Quenched free energy of a disordered Ising ladder

Ising spins ± sit on an infinite two-leg ladder. A step adds a rung, with weight u if its spins are equal or v if not, times x and y for equal spins along the first and second leg. Steps are independently of type A with (u, v) = (4, 1), B with (u, v) = (1, 4) or C with (u, v) = (1, 1), with probabilities 1/2, 1/4 and 1/4, and x = 3 and y = 4 throughout. Bound γ = lim ⟨ln Z⟩/N = −βf per step.

Bounds are rounded outwards (lower ones down, upper ones up), as are the least and greatest ratios below. Gaps come from the printed numbers.

The state is the last rung, parallel or opposite. From the old state (row) to the new (column), the transfer matrices are A = [52 7; 28 13], B = [13 28; 7 52] and C = [13 7; 7 13].

By Jensen, averaging Z itself bounds γ from above: (1/2)A + (1/4)B + (1/4)C = [130 49; 70 91]/4 has the characteristic polynomial 4λ² − 221λ + 2100 and top eigenvalue (221 + √15241)/8 ≈ 43.0568, so γ ≤ 3.7626. Multiplying each type's matrix by some c > 0 only adds ⟨ln c⟩ to γ, but can improve this annealed bound (Morita). Annealing shifts the types' frequencies to 0.624, 0.261 and 0.115, and c = (5, 6, 13) counters that. It gives [767 329; 413 611]/4, with eigenvalue (689 + √141961)/4 ≈ 266.4443, and subtracting (1/2) ln 5 + (1/4) ln 6 + (1/4) ln 13 leaves γ ≤ 3.6913. Such weights on runs of 2 and 3 steps give 3.68815 and 3.6880178. From below, ln Z is convex in the entries' logarithms, so each entry may be replaced by its geometric mean: [26 9.89949; 14 18.3848] has eigenvalue 34.5654, and γ ≥ 3.5428.

End the product of matrices with the column e = (1, 1), which doesn't change γ. A step M after the k steps W multiplies Z by a weighted mean of the ratios of WMe's components to We's, whatever came earlier. So the mean logarithms of the least and greatest ratio bound γ.
k = 0: Ae = (59, 41): 41 to 59; Be = (41, 59): 41 to 59; Ce = (20, 20): 20. So (3/4) ln 41 + (1/4) ln 20 ≤ γ ≤ (3/4) ln 59 + (1/4) ln 20, or 3.534 ≤ γ ≤ 3.808.
k = 1: AAe = (3355, 2185): 2185/41 to 3355/59; ABe = (2545, 1915): 2545/59 to 1915/41; ACe = (1180, 820): 20; BAe = (1915, 2545): 2545/59 to 1915/41; BBe = (2185, 3355): 2185/41 to 3355/59; BCe = (820, 1180): 20; CAe = (1054, 946): 473/10 to 527/10; CBe = (946, 1054): 473/10 to 527/10; CCe = (400, 400): 20. So 3.655 ≤ γ ≤ 3.716.
k = 2: AAAe = (189755, 122345): 55.993 to 56.559; AABe = (145745, 96155): 43.441 to 44.007; AACe = (67100, 43700): 20; ABAe = (117395, 86705): 45.276 to 46.128; ABBe = (137105, 104795): 53.872 to 54.724; ABCe = (50900, 38300): 20; ACAe = (61430, 41810): 4181/82 to 52.060; ACBe = (56570, 40190): 47.940 to 4019/82; ACCe = (23600, 16400): 20; BAAe = (104795, 137105): 53.872 to 54.724; BABe = (86705, 117395): 45.276 to 46.128; BACe = (38300, 50900): 20; BBAe = (96155, 145745): 43.441 to 44.007; BBBe = (122345, 189755): 55.993 to 56.559; BBCe = (43700, 67100): 20; BCAe = (40190, 56570): 47.940 to 4019/82; BCBe = (41810, 61430): 4181/82 to 52.060; BCCe = (16400, 23600): 20; CAAe = (58910, 51890): 54.852 to 55.892; CABe = (46490, 42710): 44.108 to 45.148; CACe = (21080, 18920): 20; CBAe = (42710, 46490): 44.108 to 45.148; CBBe = (51890, 58910): 54.852 to 55.892; CBCe = (18920, 21080): 20; CCAe = (20324, 19676): 49.190 to 50.810; CCBe = (19676, 20324): 49.190 to 50.810; CCCe = (8000, 8000): 20. The unrounded ratios give 3.680 ≤ γ ≤ 3.695.

Gaps are relative to the plain annealed bound's excess over the last row's midpoint, 0.0746.
k | sequences | γ ≥ | γ ≤ | gap | time
2 | 27 | 3.680 | 3.695 | 20% | <0.01 s
3 | 81 | 3.6864 | 3.6894 | 4.0% | <0.01 s
4 | 243 | 3.68766 | 3.68832 | 0.88% | <0.01 s
5 | 729 | 3.68793 | 3.68808 | 0.20% | <0.01 s
6 | 2,187 | 3.687994 | 3.688026 | 0.043% | 0.01 s
7 | 6,561 | 3.6880070 | 3.6880140 | 0.0094% | 0.03 s
8 | 19,683 | 3.6880099 | 3.6880115 | 0.0021% | 0.1 s
10 | 177,147 | 3.688010705 | 3.688010779 | 9.9×10⁻⁵% | 1 s

The periodic chain ABCA grows at 3.6678 per step, below γ. Long pure stretches, with eigenvalues (65 + √2305)/2, (65 + √2305)/2 and 20, give 3.7747, above γ.